Lower bounds from smaller clusters, for charges (−2, +2, +3, −2) of masses (3, 1.5, 1, 1)

Four point charges move in continuous three-dimensional space, with H = Σ pᵢ²/2mᵢ + Σᵢ<ⱼ qᵢqⱼ/rᵢⱼ and ħ = 1. Particles 1 to 4 have charges −2, +2, +3, −2 and masses 3, 1.5, 1, 1. E is the bottom of the spectrum, at zero total momentum. Labels such as 12 name groups of particles. Bound E by splitting H.

Bounds are rounded outwards (lower ones down, upper ones up), with each ν in the sums over pairs rounded down. Gaps, and percentages of them, come from the printed numbers.

If H is split into pieces, E is at least the sum of their ground energies. An attraction −g/r with kinetic energy νk²/2, where the momentum k is conjugate to the separation, has the ground energy −g²/(2ν). An isolated pair has ν = 1/mᵢ + 1/mⱼ:
attracting pairs | g | ν | energy alone
12 | 4 | 1 | −8
13 | 6 | 4/3 | −13.5
24 | 4 | 5/3 | −4.8
34 | 6 | 2 | −9

Drop the repulsions (14, 23) and divide each particle's kinetic energy equally among its attractions. Rounded down, the pairs get ν₁₂ = 0.5; ν₁₃ = 2/3; ν₂₄ = 5/6; ν₃₄ = 1, so E ≥ −½[16/0.5 + 36/(2/3) + 16/(5/6) + 36/1] = −70.600. Better, particle 1 gives 0.47 to 12 and 0.53 to 13; 2 gives 0.67 to 12 and 0.33 to 24; 3 gives 0.72 to 13 and 0.28 to 34; 4 gives 0.38 to 24 and 0.62 to 34. Then ν₁₂ = 0.6033; ν₁₃ = 0.8966; ν₂₄ = 0.6; ν₃₄ = 0.9, and E ≥ −½[16/0.6033 + 36/0.8966 + 16/0.6 + 36/0.9] ≥ −66.670.

At zero total momentum p₁ can be eliminated, and any combination Σcₙpₙ with cⱼ − cᵢ = 1 (and c₁ = 0) is conjugate to the separation of i and j. A semidefinite program picks
k₁₂ = p₂ + 0.223p₃ + 0.412p₄, ν₁₂ = 0.772
k₁₃ = 0.242p₂ + p₃ + 0.453p₄, ν₁₃ = 1.112
k₂₄ = −0.379p₂ + 0.125p₃ + 0.621p₄, ν₂₄ = 0.962
k₃₄ = 0.13p₂ − 0.345p₃ + 0.655p₄, ν₃₄ = 1.402
To three decimals, Σνk² is 0.999p₂² + 1.332p₃² + 1.332p₄² + 0.666p₂·p₃ + 0.666p₂·p₄ + 0.665p₃·p₄, and twice the kinetic energy is p₂² + 1.333p₃² + 1.333p₄² + 0.667p₂·p₃ + 0.667p₂·p₄ + 0.667p₃·p₄. Unrounded, the latter minus the former is positive semidefinite. So E ≥ −½[16/0.772 + 36/1.112 + 16/0.962 + 36/1.402] ≥ −47.705.

A triple can also keep part of a repulsion. Each takes a positive part of the kinetic form, which fixes its three ν (rounded here, with their shares of the isolated values; the rest of each is spent in triples that lack that pair). Its energy is at least inf (hφ)/φ for its Hamiltonian h and any φ > 0 (Barta). Here log φ is a polynomial of 255 terms in compactified distances, and Bernstein expansions verify the infimum. With optimized shares:
123: potential −3.44/r₁₂ − 3.18/r₁₃ + 3.6/r₂₃, with ν₁₂ = 0.7421 (74%), ν₁₃ = 0.6407 (48%), ν₂₃ = 0.4492 (27%). Its pair 12 alone would have −7.973, and the triple is above −8.0726.
124: potential −0.56/r₁₂ − 0.92/r₂₄ + 0.6/r₁₄, with ν₁₂ = 0.1860 (19%), ν₂₄ = 0.3387 (20%), ν₁₄ = 0.0353 (2.6%). Its pair 24 alone would have −1.249, and the triple is above −1.3781.
134: potential −2.82/r₁₃ − 3.78/r₃₄ + 3.4/r₁₄, with ν₁₃ = 0.6799 (51%), ν₃₄ = 1.0999 (55%), ν₁₄ = 0.1310 (9.8%). Its pair 34 alone would have −6.495, and the triple is above −6.8115.
234: potential −3.08/r₂₄ − 2.22/r₃₄ + 2.4/r₂₃, with ν₂₄ = 1.1167 (67%), ν₃₄ = 0.7830 (39%), ν₂₃ = 0.0824 (4.9%). Its pair 24 alone would have −4.248, and the triple is above −4.5342.
So E ≥ −8.0726 − 1.3781 − 6.8115 − 4.5342 ≥ −20.797.

From above, 200 correlated Gaussians give E ≤ −18.616, in ball arithmetic. Relative to that energy:
pieces | E ≥ | gap | seconds
pairs, equal shares | −70.600 | 279% | –
pairs, tuned shares | −66.670 | 258% | –
pairs, mixed momenta | −47.705 | 156% | 0.03
triples | −20.797 | 12% | 110
Thus −20.797 ≤ E ≤ −18.616, from the row for triples. Triples close 93% of the gap that pairs leave.

The rest is uncertified. The triples' own trial energies add up to −20.628, so up to about 7.7% of their gap comes from bounding them, and the rest from the splitting. With the repulsions dropped, the best triples would give about −46.4. In the Gaussian state the repulsion is 6.20 (14) and 8.04 (23), or 49% of the pairs' gap of 29.089. Each triple's mean in that state exceeds its bound. The last column is the loss, relative to |E|, of the best splitting without that triple and its copies.
triple | mean | excess, over all copies | loss without it
123 | −7.4225 | 0.6501 | 29%
124 | −1.0821 | 0.2960 | 0.98%
134 | −6.1164 | 0.6951 | 33%
234 | −3.9958 | 0.5384 | 20%

The relaxations' optimal ⟨1/r⟩, beside the Gaussian state's:
pairs | coupling | pairs' optimum | triples' optimum | Gaussians
12 | −4 | 5.18 | 2.8 | 1.91
13 | −6 | 5.40 | 3.5 | 3.96
14 | +4 | dropped | 1.5 | 1.55
23 | +6 | dropped | 1.3 | 1.34
24 | −4 | 4.16 | 2.3 | 2.15
34 | −6 | 4.28 | 2.3 | 1.92